24 free fermions in a floor plan of ten rectangles

· A B · ·
C D E F G
· H I J ·

The lettered columns are 2, 1, 2, 3 and 1 wide, and the rows, from the top, 2, 1 and 3 high. Spinless fermions fill the lowest 24 levels λₙ of the continuum −∇² in their union, which has hard walls. Bound each level and the total energy. What would spin change?

Bounds are rounded outwards (lower ones down, upper ones up). Gaps and percentages come from the printed bounds.

With area 33, the Li–Yau bound on the sum is 2π×24²/33 ≥ 109.6. Cutting the region into rectangles, and freeing each side that isn't entirely wall, lowers every level. A rectangle's levels are π² times the sum of (half-waves/length)² along x and y:

piece | size | hard on | levels/π²
AB | 3×2 | left, right, top | (1/3)² + (1/4)² = 25/144; (2/3)² + (1/4)² = 73/144; (1/3)² + (3/4)² = 97/144; too high: (2/3)² + (3/4)² = 145/144
C | 2×1 | left, bottom, top | too high: (1/4)² + 1 = 17/16
DE | 3×1 | no side | 0 + 0 = 0; (1/3)² + 0 = 1/9; (2/3)² + 0 = 4/9; 0 + 1 = 1; 1 + 0 = 1; too high: (1/3)² + 1 = 10/9
F | 3×1 | top | 0 + (1/2)² = 1/4; (1/3)² + (1/2)² = 13/36; (2/3)² + (1/2)² = 25/36; too high: 1 + (1/2)² = 5/4
G | 1×1 | right, bottom, top | too high: (1/2)² + 1 = 5/4
HIJ | 6×3 | left, right, bottom | (1/6)² + (1/6)² = 1/18; (1/3)² + (1/6)² = 5/36; (1/6)² + (1/2)² = 5/18; (1/2)² + (1/6)² = 5/18; (1/3)² + (1/2)² = 13/36; (2/3)² + (1/6)² = 17/36; (1/2)² + (1/2)² = 1/2; (2/3)² + (1/2)² = 25/36; (1/6)² + (5/6)² = 13/18; (5/6)² + (1/6)² = 13/18; (1/3)² + (5/6)² = 29/36; (1/2)² + (5/6)² = 17/18; (5/6)² + (1/2)² = 17/18; too high: 1 + (1/6)² = 37/36

Hard partitions raise every level:

piece | size | levels/π²
AB | 3×2 | (1/3)² + (1/2)² = 13/36; (2/3)² + (1/2)² = 25/36; (1/3)² + 1 = 10/9; 1 + (1/2)² = 5/4; too high: (2/3)² + 1 = 13/9
C | 2×1 | (1/2)² + 1 = 5/4; too high: 1 + 1 = 2
DEFHIJ | 6×4 | (1/6)² + (1/4)² = 13/144; (1/3)² + (1/4)² = 25/144; (1/6)² + (1/2)² = 5/18; (1/2)² + (1/4)² = 5/16; (1/3)² + (1/2)² = 13/36; (1/2)² + (1/2)² = 1/2; (2/3)² + (1/4)² = 73/144; (1/6)² + (3/4)² = 85/144; (1/3)² + (3/4)² = 97/144; (2/3)² + (1/2)² = 25/36; (5/6)² + (1/4)² = 109/144; (1/2)² + (3/4)² = 13/16; (5/6)² + (1/2)² = 17/18; (2/3)² + (3/4)² = 145/144; (1/6)² + 1 = 37/36; 1 + (1/4)² = 17/16; (1/3)² + 1 = 10/9; (1/2)² + 1 = 5/4; 1 + (1/2)² = 5/4; too high: (5/6)² + (3/4)² = 181/144
G | 1×1 | too high: 1 + 1 = 2

Crouzeix–Raviart levels μₙ on triangles of diameter at most h give 1/λₙ ≤ 1/μₙ + (0.1893h)² (Liu). This proves λ₂₇ ≥ 13.2, which lets the Lehmann–Goerisch method turn 26 piecewise polynomial Ritz functions into lower bounds. Level by level, there are four lower bounds and two upper ones:

n | ≥ cut | ≥ enclosing 9×6 box | ≥ Liu | ≥ Lehmann | ≤ Ritz | ≤ partitioned
1 | 0 | 0.39 | 0.78 | 0.78822 | 0.78823 | 0.90
2 | 0.54 | 0.76 | 1.46 | 1.47209 | 1.47210 | 1.72
3 | 1.09 | 1.21 | 1.99 | 2.00754 | 2.00755 | 2.75
4 | 1.37 | 1.37 | 2.80 | 2.82135 | 2.82136 | 3.09
5 | 1.71 | 1.58 | 3.01 | 3.03586 | 3.03587 | 3.57
6 | 2.46 | 2.19 | 3.51 | 3.53538 | 3.53539 | 3.57
7 | 2.74 | 2.22 | 4.29 | 4.33786 | 4.33788 | 4.94
8 | 2.74 | 2.58 | 4.83 | 4.87316 | 4.87318 | 5.01
9 | 3.56 | 2.95 | 5.10 | 5.15023 | 5.15025 | 5.83
10 | 3.56 | 3.04 | 5.54 | 5.59325 | 5.59327 | 6.65
11 | 4.38 | 3.32 | 6.15 | 6.21036 | 6.21037 | 6.86
12 | 4.66 | 3.56 | 6.64 | 6.71912 | 6.71915 | 6.86
13 | 4.93 | 4.14 | 7.14 | 7.23572 | 7.23576 | 7.48
14 | 5.00 | 4.41 | 7.35 | 7.43489 | 7.43491 | 8.02
15 | 6.64 | 4.50 | 7.85 | 7.94866 | 7.94871 | 9.33
16 | 6.85 | 4.66 | 8.38 | 8.52000 | 8.52009 | 9.94
17 | 6.85 | 4.87 | 8.94 | 9.06983 | 9.06992 | 10.15
18 | 7.12 | 5.48 | 9.56 | 9.72341 | 9.72356 | 10.49
19 | 7.12 | 5.48 | 10.08 | 10.24609 | 10.24619 | 10.97
20 | 7.95 | 5.51 | 10.47 | 10.63991 | 10.64018 | 10.97
21 | 9.32 | 6.24 | 10.63 | 10.80523 | 10.80537 | 12.34
22 | 9.32 | 6.33 | 10.79 | 10.96967 | 10.97009 | 12.34
23 | 9.86 | 6.85 | 11.21 | 11.42242 | 11.42333 | 12.34
24 | 9.86 | 6.97 | 11.52 | 11.72432 | 11.72473 | 12.34

Below, bracketing sums the cut and partitioned columns, and the finer Liu row and the last row sum theirs. The other rows are separate runs. Rows with a polynomial degree use Lehmann–Goerisch and Ritz, on meshes that are plain or graded towards the re-entrant corners. Liu's totals are compared with the last upper bound.

method | size | total ≥ | total ≤ | gap/upper | time
bracketing | 6 and 4 pieces | 119 | 179 | 34% | –
Liu, h = 0.71 | 722 edges | 135.1 | – | 17% | 80 ms
Liu, h = 0.18 | 11960 edges | 160.0 | – | 1.4% | 2.3 s
degree 2 | 219 functions | no bound, as Ritz value 26 is 13.36 | 168.5 | – | 20 ms
degree 3 | 517 functions | 159.5 | 162.9 | 2.1% | 60 ms
degree 3, graded | 943 functions | 160.9 | 162.6 | 1.0% | 0.1 s
degree 5, graded | 3911 functions | 162.2845 | 162.2875 | 0.0018% | 0.4 s

With spin ½, the 24 particles can share orbitals.

up, down | lower | upper | share of the polarized energy
23, 1 | 151.34 | 151.36 | 93%
22, 2 | 141.39 | 141.40 | 87%
21, 3 | 132.43 | 132.44 | 82%
20, 4 | 124.45 | 124.46 | 77%
19, 5 | 116.84 | 116.85 | 72%
18, 6 | 110.13 | 110.14 | 68%
17, 7 | 104.75 | 104.76 | 65%
16, 8 | 100.55 | 100.56 | 62%
15, 9 | 97.185 | 97.186 | 60%
14, 10 | 94.829 | 94.831 | 58%
13, 11 | 93.605 | 93.606 | 58%
12, 12 | 93.088 | 93.090 | 57%